Two-sided bounds for a Dirac particle in the soft-core Coulomb potential

In the continuum in three dimensions (ħ = c = 1, unit mass), the radial Dirac equations are G′ + κG/r = (1 + E − V)F and F′ − κF/r = (1 − E + V)G, with V = −2/√(r² + 1). Bound the lowest level above −1 for κ = −1 (1s1/2), κ = −2 (2p3/2) and κ = 1 (2p1/2). Errors are relative to the binding energy 1 − E.

Bounds are rounded outwards (lower ones down, upper ones up). Errors come from the printed numbers.

Eliminating F shows that Q = ∫[(G′ + κG/r)²/(1 + E − V) + (1 − E + V)G²] dr vanishes on an eigenfunction. Its denominator is positive for E > −1, as V ≤ 0. Completing the square with any guess y(r) for −F/G gives Q ≥ ∫(1 + y²)(L − E)G² dr, where L = V + (1 − y² + y′ − 2κy/r)/(1 + y²). So E ≥ inf L. Since Q falls as E rises, any G with Q < 0 at a trial energy under 1 puts a level below it (Talman's minimax). Averages are taken in G². From a simple start, and with coefficients from convex optimization, each step adds the term that does best and can be rounded and proved in interval arithmetic, with near ties going to the shorter formula. A few of the others, picked by rank, are compared with it, using unrounded and uncertified optima. The tables give L at a few radii, the lower bound's error, and the time to round and prove it. Errors are measured from the middle of a validated node count's interval.

Take κ = −1 (1s1/2).
1. With y = 0.4, L = V + (0.84 + 0.8/r)/1.16 ≥ −0.001, tightest at r ≈ 0.98.
2. Adding r/√(4 + r²) removes 94% of the error. That gain would be 89% as large with r e^(−0.2r) and 47% with e^(−2r). With y = 0.05 + 0.644r/√(4 + r²), y′ + 2y/r = 0.1/r + 1.288(6 + r²)/(4 + r²)^(3/2) and L ≥ 0.187, tightest at r ≈ 0.71 and 2.7.
3. Adding r/(1 + r²) removes 78% of the error. That gain would be 99% as large with r e^(−5r) and 27% with e^(−5r). The constant drops out. With y = 0.656r/√(4 + r²) + 0.0766r/(1 + r²), y′ + 2y/r = 1.312(6 + r²)/(4 + r²)^(3/2) + 0.0766(3 + r²)/(1 + r²)² and L ≥ 0.1957, tightest at r ≈ 0.77 and 2.0.
4. Adding r e^(−0.5r) removes 28% of the error. That gain would be 44% as large with r/(5 + r) and under 1% with e^(−r). With y = 0.7r/√(4 + r²) + 0.1r/(1 + r²) − 0.0508r e^(−0.5r), y′ + 2y/r = 1.4(6 + r²)/(4 + r²)^(3/2) + 0.1(3 + r²)/(1 + r²)² + 0.0254(r − 6)e^(−0.5r) and L ≥ 0.1964, tightest at r ≈ 0.83 and 2.4.
A node count gives 0.1982083 < E < 0.1982084.
step | L(0.3) | L(0.78) | L(1.4) | L(2.4) | L(4) | error | time
1 | 1.107 | 0.031 | 0.054 | 0.242 | 0.411 | 25% | 20 ms
2 | 0.298 | 0.189 | 0.198 | 0.188 | 0.197 | 1.4% | 90 ms
3 | 0.2058 | 0.1958 | 0.1973 | 0.1968 | 0.2193 | 0.31% | 0.2 s
4 | 0.2069 | 0.1966 | 0.1985 | 0.1965 | 0.2049 | 0.23% | 0.2 s
G = r e^(−0.92r) has ⟨V⟩ ≈ −1.15872 and ⟨0.92²/(1.209 − V)⟩ ≈ 0.36749, whose sum is below −0.791, so E ≤ 0.209 (1.3%). G = r e^(−1.11√(r² + 0.64)) has ⟨V⟩ ≈ −1.18544590 and ⟨(1.11r/√(0.64 + r²))²/(1.198264 − V)⟩ ≈ 0.38370942, whose sum is below −0.801736, so E ≤ 0.198264 (0.0069%). The Schrödinger equation gives about 0.2278, rest mass included, which these bounds exclude even without the node count.

Take κ = −2 (2p3/2).
1. With y = 0.4, L = V + (0.84 + 1.6/r)/1.16 ≥ 0.518, tightest at r ≈ 1.9.
2. Adding r/(0.25 + r²) removes 96% of the error. That gain would be 99% as large with r/√(4 + r²). With y = 0.52 − 0.3248r/(0.25 + r²), y′ + 4y/r = 2.08/r − 1.2992(5 + 12r²)/(1 + 4r²)² and L ≥ 0.5738, tightest at r ≈ 0.72 and 2.5.
3. Adding r e^(−0.2r) removes 50% of the error. That gain would be 99% as large with r/(25 + r²). With y = 0.47 − 0.285r/(0.25 + r²) + 0.0224r e^(−0.2r), y′ + 4y/r = 1.88/r − 1.14(5 + 12r²)/(1 + 4r²)² + 0.00448(25 − r)e^(−0.2r) and L ≥ 0.5749, tightest at r ≈ 2.1.
A node count gives 0.5760141 < E < 0.5760142.
step | L(0.8) | L(1.6) | L(2.6) | L(4.1) | L(7) | error | time
1 | 0.887 | 0.526 | 0.537 | 0.587 | 0.638 | 14% | 20 ms
2 | 0.5753 | 0.5767 | 0.5739 | 0.5755 | 0.5769 | 0.52% | 0.2 s
3 | 0.5754 | 0.5753 | 0.5750 | 0.5750 | 0.5799 | 0.26% | 0.2 s
G = r² e^(−0.89r) has ⟨V⟩ ≈ −0.7662396 and ⟨0.89²/(1.57683 − V)⟩ ≈ 0.3430687, whose sum is below −0.42317, so E ≤ 0.57683 (0.19%). G = r² e^(−0.925√(r² + 0.36)) has ⟨V⟩ ≈ −0.76894617 and ⟨(0.925r/√(0.36 + r²))²/(1.576107 − V)⟩ ≈ 0.34505241, whose sum is below −0.423893, so E ≤ 0.576107 (0.022%).

Take κ = 1 (2p1/2).
1. With y = −0.87/r + 0.25, y′ − 2y/r = 2.61/r² − 0.5/r and L ≥ 0.425, tightest at r ≈ 1.8.
2. Adding 1/(2 + r) removes 99% of the error. That gain would be 98% as large with e^(−0.5r). With y = −0.812/r + 0.576 − 1.43/(2 + r), y′ − 2y/r = 2.436/r² − 1.152/r + 1.43(4 + 3r)/(r(2 + r)²) and L ≥ 0.50102, tightest at r ≈ 0.86 and 2.4.
3. Adding e^(−2r) removes 62% of the error. That gain would be 78% as large with r/√(25 + r²). With y = −0.8567/r + 0.567 − 1.3153/(2 + r) + 0.095e^(−2r), y′ − 2y/r = 2.5701/r² − 1.134/r + 1.3153(4 + 3r)/(r(2 + r)²) − 0.19(1 + r)e^(−2r)/r and L ≥ 0.50163, tightest at r ≈ 0.92 and 2.6.
A node count gives 0.502000 < E < 0.502001.
step | L(0.4) | L(1.2) | L(2.1) | L(3.4) | L(6) | error | time
1 | 0.769 | 0.490 | 0.432 | 0.514 | 0.639 | 15% | 60 ms
2 | 0.5212 | 0.50168 | 0.50116 | 0.50157 | 0.50313 | 0.20% | 0.3 s
3 | 0.50299 | 0.50177 | 0.50178 | 0.50199 | 0.50516 | 0.074% | 0.3 s
G = r² e^(−r) has ⟨V⟩ ≈ −0.837681 and ⟨(3/r − 1)²/(1.5034 − V)⟩ ≈ 0.340985, whose sum is below −0.4966, so E ≤ 0.5034 (0.28%). G = r² e^(−1.06√(r² + 0.25)) has ⟨V⟩ ≈ −0.8550307 and ⟨(3/r − 1.06r/√(0.25 + r²))²/(1.5023 − V)⟩ ≈ 0.3573195, whose sum is below −0.4977, so E ≤ 0.5023 (0.060%).

Without the node counts, the best bounds above put E(−2) − E(−1) between 0.3766 and 0.3798, and E(1) − E(−2) between −0.0745 and −0.0726, which fixes the sign of this spin–orbit splitting.